The transverse-field Ising model on a 7-site fragment of the simple cubic lattice, at Γ = 1.5

With Pauli matrices on 7 sites, H = C − Γ Σ Xᵢ and C = Σ J ZᵢZⱼ over 7 bonds:
J = 2 on 2–4
J = 1 on 1–4, 3–4
J = −1 on 3–5, 3–6, 5–7, 6–7
Bound the lowest energy E₀.

Bounds are rounded outwards (lower ones down, upper ones up), and the values g(b) are rounded down before they are summed. Errors come from the printed bounds.

C is least, −8, in 2 configurations, such as {4} down. So −8 − 7×1.5 = −18.5 ≤ E₀ ≤ −10.5, the energy with every X = 1. Give each site half of its bonds' energy, of size at most ½Σ|J|. Xᵢ anticommutes with that, so E₀ ≥ −√(1.5² + 0.5²) − 4×√(1.5² + 1²) − √(1.5² + 1.5²) − √(1.5² + 2²) ≥ −13.414.

No off-diagonal element is positive, so E₀ ≥ min Hψ/ψ over configurations, for any ψ > 0 (Barta). Take ψ = r^(C/2) with r = 0.743. If flipping site i raises C by 2bᵢ, then Hψ/ψ = Σ g(bᵢ) with g(b) = −b/2 − 1.5×0.743ᵇ, which is at least −2.458 at b = 4, −2.116 at 3, −1.829 at 2, −1.615 at 1, −1.5 at 0, −1.519 at −1, −1.718 at −2, −2.157 at −3, −2.922 at −4. The worst configuration at each value of C:
C | configurations | down spins of the worst | Hψ/ψ
−8 | 2 | {4} | g(4) + g(3) + 4g(2) + g(1) ≥ −13.505
−6 | 4 | {1,4} | g(3) + 5g(2) + g(−1) ≥ −12.78
−4 | 16 | {1,2,3,5,6} | g(4) + g(3) + g(2) + g(1) + 2g(0) + g(−2) ≥ −12.736
−2 | 28 | {1,2,4} | g(3) + 3g(2) + g(−1) + 2g(−2) ≥ −12.558
0 | 28 | {} | 3g(2) + g(1) + g(−1) + g(−2) + g(−4) ≥ −13.261
2 | 28 | {1,2,5,6} | 2g(2) + g(1) + 3g(−2) + g(−3) ≥ −12.584
4 | 16 | {1,2,3,4} | g(2) + 2g(0) + g(−1) + g(−2) + g(−3) + g(−4) ≥ −13.145
6 | 4 | {1,5,6} | g(1) + 5g(−2) + g(−3) ≥ −12.362
8 | 2 | {5,6} | g(−1) + 4g(−2) + g(−3) + g(−4) ≥ −13.47
So Barta's bound is E₀ ≥ −13.505.

The eigenvector certifies −12.29775 ≤ E₀ ≤ −12.29774. It has mean X ≈ 0.81, and weight ≈ 0.23 on the 2 minima of C. Optimized Barta and Rayleigh bounds, with sizes counted after symmetry, and errors from that upper end relative to the 1.79774 that it gains below −10.5:
  log ψ ∝ C (1 parameter): −13.494 (67%) and −12.207 (5.0%)
  a weight per bond (5 parameters): −13.373 (60%) and −12.215 (4.6%)
  + ZᵢZⱼ at distance 2 (11 parameters): −12.552 (14%) and −12.286 (0.65%)
  + all ZᵢZⱼ (16 parameters): −12.463 (9.2%) and −12.2947 (0.17%)
  + any function of each bᵢ (18 parameters): −12.385 (4.9%) and −12.2962 (0.086%)
Minimizing ⟨H⟩ subject only to ⟨O†O⟩ ≥ 0 needs no enumeration. It gives −12.460 (9.0%; 54 moments) with O spanned by 1 and single Paulis, −12.460 (9.0%; 82 moments) with bond ZZ too and −12.3052 (0.41%; 289 moments) with all bond strings.

The two simple lower bounds at other fields, each retuned:
Γ | anticommutation ≥ | r | Barta ≥ | E₀ ≤
0.25 | −8.22 | 0.45 | −8.35 | −8.11
1 | −10.82 | 0.667 | −10.95 | −9.85
3 | −22.66 | 0.851 | −22.69 | −21.84
10 | −70.53 | 0.9514 | −70.53 | −70.25